An angle-dependent inverse-square term in three dimensions

(a) In polar coordinates in three dimensions, let K = −∇² + 16r² + V(θ)/r² with V = 2 − cos²θ (ħ²/2m = 1). Decide whether K is bounded below, and if so enclose its lowest energy E₀.
(b) As in (a), with V = 2 − 4 cos²θ.
(c) As in (a), with V = 2 − 9 cos²θ.

Bounds are rounded outwards (lower ones down, upper ones up). Gaps and percentages come from the rounded numbers as printed.

(a) Let Λ be the lowest level of the angular operator H = L² + V. The radial problem has Λ/r², so by Hardy's inequality K is bounded below if Λ > −1/4, and not if Λ < −1/4. The ground state of H has no node, so work among functions of θ alone. The angular Laplacian is Δψ = ψ″ + ψ′ cot θ, with weight sin θ. With c = cos θ ∈ [−1, 1], V = 2 − c².

For real W(θ), integrating ‖ψ′ + Wψ‖² by parts gives H = A†A + U, with A = d/dθ + W and U = V + div W − W², where div W = W′ + W cot θ. As A†A ≥ 0, Λ ≥ inf U, and a number lies under U if the difference can be written with no negative term. With W = (bc³ + ac) sin θ, U = b²c⁸ + (2ab − b²)c⁶ + (a² − 2ab + 5b)c⁴ + (−a² + 3a − 3b − 1)c² + 2 − a, and inf U is largest near a = 0.348 and b = −0.0229. For W = (7c/20 − c³/40) sin θ,
  div W = −c⁴/8 + 9c²/8 − 7/20 and W² = −c⁸/1600 + 29c⁶/1600 − 7c⁴/50 + 49c²/400
  U = c⁸/1600 − 29c⁶/1600 + 3c⁴/200 + c²/400 + 33/20
  U − 33/20 = c⁸/1600 − 29c⁶/1600 + 3c⁴/200 + c²/400 = c²(1 − c²)[c²(7/400 − c²/1600) + 1/400] ≥ 0
so Λ ≥ 33/20 = 1.65.

Take ψ = 1 + c²/6, so that ψ′ = −(c/3) sin θ. Averaging over the normalized measure, ⟨cⁿ⁺²⟩/⟨cⁿ⟩ = (n + 1)/(n + 3) and odd moments vanish, so ⟨c²⟩ = 1/3, ⟨c⁴⟩ = 1/5 and ⟨c⁶⟩ = 1/7. Then
  norm = ⟨c⁴/36 + c²/3 + 1⟩ = 1/180 + 1/9 + 1 = 67/60
  kinetic = ⟨−c⁴/9 + c²/9⟩ = −1/45 + 1/27 = 2/135
  potential = ⟨−c⁶/36 − 5c⁴/18 − c²/3 + 2⟩ = −1/252 − 1/18 − 1/9 + 2 = 461/252
and Λ ≤ (2/135 + 461/252)/(67/60) = 6971/4221 < 1.65151.

So K is bounded below. Its Friedrichs extension has E₀ = 8(1 + √(Λ + 1/4)), which increases with Λ: E₀ ≥ 8(1 + √(19/10)) = 8 + 4√190/5 > 19.02723 and E₀ ≤ 8(1 + √(32105/16884)) < 19.03161.

So 19.02723 ≤ E₀ ≤ 19.03161, a gap of 0.023% of E₀ itself. Numerically (uncertified) E₀ ≈ 19.031294. On the same scale the lower bound misses it by 0.021%, and the upper by 0.0017%.

(b) With c = cos θ ∈ [−1, 1], V = 2 − 4c².

With W = (bc³ + ac) sin θ, U = b²c⁸ + (2ab − b²)c⁶ + (a² − 2ab + 5b)c⁴ + (−a² + 3a − 3b − 4)c² + 2 − a, and inf U is largest near a = 1.53 and b = −0.339. For W = (25c/16 − 3c³/8) sin θ,
  div W = −15c⁴/8 + 93c²/16 − 25/16 and W² = −9c⁸/64 + 21c⁶/16 − 925c⁴/256 + 625c²/256
  U = 9c⁸/64 − 21c⁶/16 + 445c⁴/256 − 161c²/256 + 7/16
  U − 11/30 = (c² − 1/4)²[(1 − c²)(141/128 − 9c²/64) + 7/1024] + 3c²/1024 + 383/245760 ≥ 0
so Λ ≥ 11/30 > 0.366.

Take ψ = 1 + c², so that ψ′ = −2c sin θ. Averaging over the normalized measure, ⟨cⁿ⁺²⟩/⟨cⁿ⟩ = (n + 1)/(n + 3) and odd moments vanish, so ⟨c²⟩ = 1/3, ⟨c⁴⟩ = 1/5 and ⟨c⁶⟩ = 1/7. Then
  norm = ⟨c⁴ + 2c² + 1⟩ = 1/5 + 2/3 + 1 = 28/15
  kinetic = ⟨−4c⁴ + 4c²⟩ = −4/5 + 4/3 = 8/15
  potential = ⟨−4c⁶ − 6c⁴ + 2⟩ = −4/7 − 6/5 + 2 = 8/35
and Λ ≤ (8/15 + 8/35)/(28/15) = 20/49 < 0.409.

So K is bounded below. Its Friedrichs extension has E₀ = 8(1 + √(Λ + 1/4)), which increases with Λ: E₀ ≥ 8(1 + √(37/60)) = 8 + 4√555/15 > 14.282 and E₀ ≤ 8(1 + √(129/196)) = 8 + 4√129/7 < 14.491.

So 14.282 ≤ E₀ ≤ 14.491, a gap of 1.4% of E₀ itself. Numerically (uncertified) E₀ ≈ 14.4771. On the same scale the lower bound misses it by 1.3%, and the upper by 0.096%.

(c) With c = cos θ ∈ [−1, 1], V = 2 − 9c².

With W = (bc³ + ac) sin θ, U = b²c⁸ + (2ab − b²)c⁶ + (a² − 2ab + 5b)c⁴ + (−a² + 3a − 3b − 9)c² + 2 − a, and inf U is largest near a = 3.25 and b = −1.00. For W = (13c/4 − c³) sin θ,
  div W = −5c⁴ + 51c²/4 − 13/4 and W² = −c⁸ + 15c⁶/2 − 273c⁴/16 + 169c²/16
  U = c⁸ − 15c⁶/2 + 193c⁴/16 − 109c²/16 − 5/4
  U + 51/20 = (c² − 9/20)²[(1 − c²)(28/5 − c²) + 1399/8650] + (1369/8650)(c² − 679/740)² ≥ 0
so Λ ≥ −51/20 = −2.55.

Take ψ = 1 + 5c²/2 + 3c⁴/2, so that ψ′ = (−6c³ − 5c) sin θ. Averaging over the normalized measure, ⟨cⁿ⁺²⟩/⟨cⁿ⟩ = (n + 1)/(n + 3) and odd moments vanish, so ⟨c²⟩ = 1/3, ⟨c⁴⟩ = 1/5, ⟨c⁶⟩ = 1/7, ⟨c⁸⟩ = 1/9 and ⟨c¹⁰⟩ = 1/11. Then
  norm = ⟨9c⁸/4 + 15c⁶/2 + 37c⁴/4 + 5c² + 1⟩ = 1/4 + 15/14 + 37/20 + 5/3 + 1 = 613/105
  kinetic = ⟨−36c⁸ − 24c⁶ + 35c⁴ + 25c²⟩ = −4 − 24/7 + 7 + 25/3 = 166/21
  potential = ⟨−81c¹⁰/4 − 63c⁸ − 273c⁶/4 − 53c⁴/2 + c² + 2⟩ = −81/44 − 7 − 39/4 − 53/10 + 1/3 + 2 = −3557/165
and Λ ≤ (166/21 − 3557/165)/(613/105) = −15769/6743 < −2.3385.

So −2.5500 ≤ Λ ≤ −2.3385, a gap of 10% of Λ's distance from the Hardy limit (2.09). Numerically (uncertified) Λ ≈ −2.34329. On the same scale the lower bound misses it by 9.9%, and the upper by 0.23%. As Λ < −1/4, K is unbounded below: shrinking a state sends its energy to −∞.